3 + 10 unequal charges on the sphere S² with the logarithmic repulsion −ln r

13 classical particles lie on the unit sphere in ℝ³: 3 of kind A with charge q = 1 and 10 of kind B with charge q = 3. A pair at chord distance r has the energy qq′ times −ln r. Enclose the lowest total energy E₀.

Bounds are rounded outwards (lower ones down, upper ones up). Unless stated otherwise, gaps come from the printed bounds.

With t = x·y = 1 − r²/2, two unit charges have f(t) = −½ ln(2 − 2t). The zonal polynomials of S² are P₁ = t, P₂ = (3t² − 1)/2, P₃ = (5t³ − 3t)/2, P₄ = (35t⁴ − 30t² + 3)/8, … By the addition theorem, Σ_ij z_i z_j P_k(t_ij) ≥ 0 for any weights z.

First take z = q. Then any h = Σ c_k P_k ≤ f with c₁, c₂, … ≥ 0 gives E₀ ≥ [1089c₀ − 93h(1)]/2, as Σq = 33 and Σq² = 93. That is the Delsarte–Yudin problem for M = 363/31 ≈ 11.71 equal particles. If their low multipoles vanished, a particle's partners would have Σ t^j = M⟨t^j⟩ − 1, with the uniform average ⟨t^j⟩, that is −1, 2.9032, −1, 1.3419, −1, … The best h of degree m touches f at the nodes t of their Gauss or Radau rule, with weights w, and proves 46.5 Σ w f. The table uses the unrounded t and w.
m | t (w) | f(t) | lower bound
1 | −0.093 (10.71) | −0.3912 | −194.9
2 | −1 (2.59), 0.196 (8.12) | −0.6931, −0.2375 | −173.18
3 | −0.643 (4.98), 0.384 (5.73) | −0.5949, −0.1045 | −165.51
4 | −1 (0.95), −0.457 (4.82), 0.437 (4.94) | −0.6931, −0.5349, −0.05919 | −164.215

A single h touches f at the same t for all pairs, whatever their charges. Instead give pairs of the kinds a and b their own h_ab = c_ab + Σ G_k[a, b] P_k ≤ f. If the matrices G_k are positive semidefinite, each multipole term T_k = ½ Σ_ij q_i q_j G_k[a_i, a_j] P_k(t_ij) is nonnegative, and E is a constant plus Σ_pairs qq′(f − h_ab) + Σ T_k. A certificate of degree 4, checked in interval arithmetic, is
h_AA = −0.23319 + 0.6808 P₁ + 0.3075 P₂ + 0.1607 P₃ + 0.0737 P₄
h_AB = −0.23282 + 0.6477 P₁ + 0.2639 P₂ + 0.1123 P₃ + 0.0357 P₄
h_BB = −0.2423 + 0.6163 P₁ + 0.2265 P₂ + 0.0785 P₃ + 0.0173 P₄
The G_k pass an exact positivity test, with determinants 6.2×10⁻⁵, 5.5×10⁻⁶, 3.7×10⁻⁶, 5.2×10⁻⁷. The constant is qq′c_ab for each pair, less ½q² Σ_k G_k[a, a] for each particle:
E₀ ≥ 3 × (−0.23319) + 90 × (−0.23282) + 405 × (−0.2423) − 1.5 × 1.2227 − 45 × 0.9386 = −163.85592.

Semidefinite programs give the best certificates. The middle columns are the dual optimum's nearest shell with at least 0.05 partners, as t (partners), and are uncertified.
degree | A around A | A around B | B around B | lower bound | seconds
1 | 0.027 (2) | −0.037 (3) | −0.107 (9) | −194.8 | 0.05
2 | 0.371 (2) | 0.279 (2.2) | 0.175 (6.86) | −173.03 | 0.07
4 | 0.73 (2) | 0.577 (1.07) | 0.394 (4.45) | −163.827 | 0.1
5 | 0.811 (0.39) | 0.606 (1.18) | 0.389 (4.39) | −163.684 | 0.1
6 | 0.811 (0.39) | 0.606 (1.18) | 0.389 (4.39) | −163.684 | 0.3
10 | 0.109 (1.4) | 0.615 (1.21) | 0.395 (4.23) | −163.6152 | 0.4
18 | 0.091 (1.48) | 0.615 (1.21) | 0.396 (4.22) | −163.6148 | 0.6

The best of 800 numerical descents (point group C3v) has its nearest pairs in these ranges (up to four in a row).
pairs | t (partners) | energy of all such pairs
A around A | 0.16 (2) | −0.7735
A around B | 0.66 to 0.64 (0.6), 0.58 (0.6), −0.27 (0.6), −0.47 (0.9) | −24.2961
B around B | 0.43 to 0.34 (4.2), −0.15 (0.6), −0.32 (0.6), −0.47 to −0.56 (2.4) | −138.4599
So −163.6148 ≤ E₀ ≤ −163.5295. Relative to the correlation energy (the 67.34 saved over random positions), the gap is 1.0% with a single h of degree 4, and with matrices 46% at degree 1, 14% at 2, 0.44% at 4, 0.23% at 5, 0.23% at 6, 0.13% at 10 and 0.13% at 18.

From unrounded values, the last gap comes from f − h on BB pairs (23%), T₃ (22%), f − h on AB pairs (15%), T₅ (11%) and other terms, each no larger (29% in all). In the degree-18 certificate, the top eigenvectors of G₁, G₂, …, times the charges, weight a B 2.82, 2.46, 1.94, 1.29, 0.55, −0.19, −1.02 times as much as an A, against the charge ratio 3.